A Landau-level droplet of nine spin-polarized fermions at L = 47 with Coulomb repulsion: bounds from smaller clusters

Nine spin-polarized fermions in the plane are restricted to one Landau level, with orbitals of angular momentum 0, 1, 2, … and total angular momentum L = 47, which leaves 54 states. A pair of relative angular momentum m (odd) has the energy V_m = (2m − 1)!!/(2m)!!, which is 1/r in the lowest level, scaled. Bound the least interaction energy E.

Bounds are rounded outwards (lower ones down, upper ones up), the certificate's constant down, and the first term of each S(x) up. Gaps come from the printed numbers.

The energy is Σ V_m n_m, where n_m ≥ 0 is the mean number of pairs with that m, so conditions on the n_m bound it from below. The m of the 36 pairs sum to 9/2 times the part of L that isn't in the centre of mass, so Σ m n_m ≤ 9·47/2 = 211.5, a mean m ≤ 47/8. The optimum, on the convex hull of V_m, is n₅ = 20.25 and n₇ = 15.75, with V₅ = 63/256 and V₇ = 429/2048, so E ≥ 20.25·(63/256) + 15.75·(429/2048) → 8.28.

The guiding-centre structure factor at wave number √x is a mean square. Averaged over directions, that says S(x) = 4.5 exp(x/2) + Σ n_m L_m(x) ≥ 0, with Laguerre's L_m. With the first term rounded up, that optimum has S(0.6) ≈ 6.08 + 20.25·(−0.534) + 15.75·(−0.504) ≈ −12.7. Imposing it at 19 points up to x = 5 gives 9.98, at n₁ ≈ 4.32, n₃ ≈ 16.39, n₇ ≈ 2.93, n₉ ≈ 5.77 and n₁₃ ≈ 6.58 (rounded afterwards). The rounded certificate is V_m ≥ 0.4624 − 0.0238 m + 0.212 L_m(0.6) + 0.0158 L_m(1.5) + 0.0162 L_m(2) for m = 1, 3, …, 47, so E ≥ 36·0.4624 − 0.0238·211.5 − 0.212·6.08 − 0.0158·9.53 − 0.0162·12.24 ≥ 9.97. The unrounded certificate, which isn't printed, proves the stronger 9.98.

Clusters give another bound. Let e_k(M) be the least energy of k particles with angular momentum M. Any k of the nine have the same energy per pair as the whole, and a mean internal M ≤ 47(k − 1)/8, so the lower convex hull of e_k over all M ≤ 47 bounds that energy. Only M near the mean are listed, but the hull also takes in the others, bounded by diagonalization or by the hull for k − 1.
k = 3, mean M ≤ 47/4: for M = 7 to 16, e₃ ≥ 1.0056, 0.9651, 0.8085, 0.8085, 0.7785, 0.6986, 0.6986, 0.6823, 0.6234, 0.6234. The hull rests on M = 9 and 12, so E ≥ (36/3)·[(1/12)·0.8085 + (11/12)·0.6986] ≥ 8.49.
k = 4, mean M ≤ 141/8: for M = 13 to 22, e₄ ≥ 1.8523, 1.6933, 1.6933, 1.6519, 1.6131, 1.4733, 1.4733, 1.4423, 1.4038, 1.3289. The hull rests on M = 14 and 18, so E ≥ (36/6)·[(3/32)·1.6933 + (29/32)·1.4733] ≥ 8.96.
k = 5, mean M ≤ 47/2: for M = 19 to 28, e₅ ≥ 3.0052, 2.8624, 2.8624, 2.7417, 2.7221, 2.6774, 2.5357, 2.5227, 2.4924, 2.4533. The hull rests on M = 20 and 25, so E ≥ (36/10)·[(3/10)·2.8624 + (7/10)·2.5357] ≥ 9.48.
k = 6, mean M ≤ 235/8: for M = 25 to 34, e₆ ≥ 4.4249, 4.4093, 4.2807, 4.2807, 4.1642, 4.0251, 4.02, 3.9824, 3.8574, 3.8388. The hull rests on M = 25 and 30, so E ≥ (36/15)·[(1/8)·4.4249 + (7/8)·4.0251] ≥ 9.78.
k = 7, mean M ≤ 141/4: for M = 31 to 40, e₇ ≥ 6.283, 6.1825, 6.0436, 6.0415, 5.9215, 5.8204, 5.8029, 5.6758, 5.5467, 5.5467. The hull rests on M = 33 and 39, so E ≥ (36/21)·[(5/8)·6.0436 + (3/8)·5.5467] ≥ 10.04.
k = 8, mean M ≤ 329/8: for M = 37 to 46, e₈ ≥ 8.4826, 8.3476, 8.2343, 8.0909, 8, 7.8722, 7.8674, 7.7652, 7.663, 7.5258. The hull rests on M = 36 and 42, so E ≥ (36/28)·[(7/48)·8.4826 + (41/48)·7.8722] ≥ 10.23.

From above, the best single configuration, in the orbitals 1, 2, 3, 4, 5, 6, 7, 9, 10, has n₁, n₃, …, n₁₅ ≈ 8.98, 6.43, 5.61, 4.95, 3.85, 2.67, 1.72, 0.97 and, from all its unrounded n_m, E ≤ 10.60. Diagonalization gives 8.25, 7.55, 5.68, 4.74, 3.33, 2.15, 1.65, 1.20 and E ≤ 10.48.
bound | largest matrix | E ≥ | gap/10.48 | time
pairs | 1 | 8.28 | 21% | –
pairs and S(x) | 1 | 9.98 | 4.8% | 20 ms
k = 3 | 21 | 8.49 | 19% | 10 ms
k = 4 | 94 | 8.96 | 15% | 30 ms
k = 5 | 377 | 9.48 | 9.5% | 0.2 s
k = 6 | 1206 | 9.78 | 6.7% | 2 s
k = 7 | 1009 | 10.04 | 4.2% | 0.8 s
k = 8 | 352 | 10.23 | 2.4% | 80 ms

For L = 44 to 49, the best of these methods, rerun at each L (reaching k = 8, 8, 8, 8, 8 and 5, with clusters capped at 1,600 states), put E in [10.57, 10.73], [10.46, 10.61], [10.35, 10.60], [10.23, 10.48], [10.12, 10.34], [9.77, 10.23].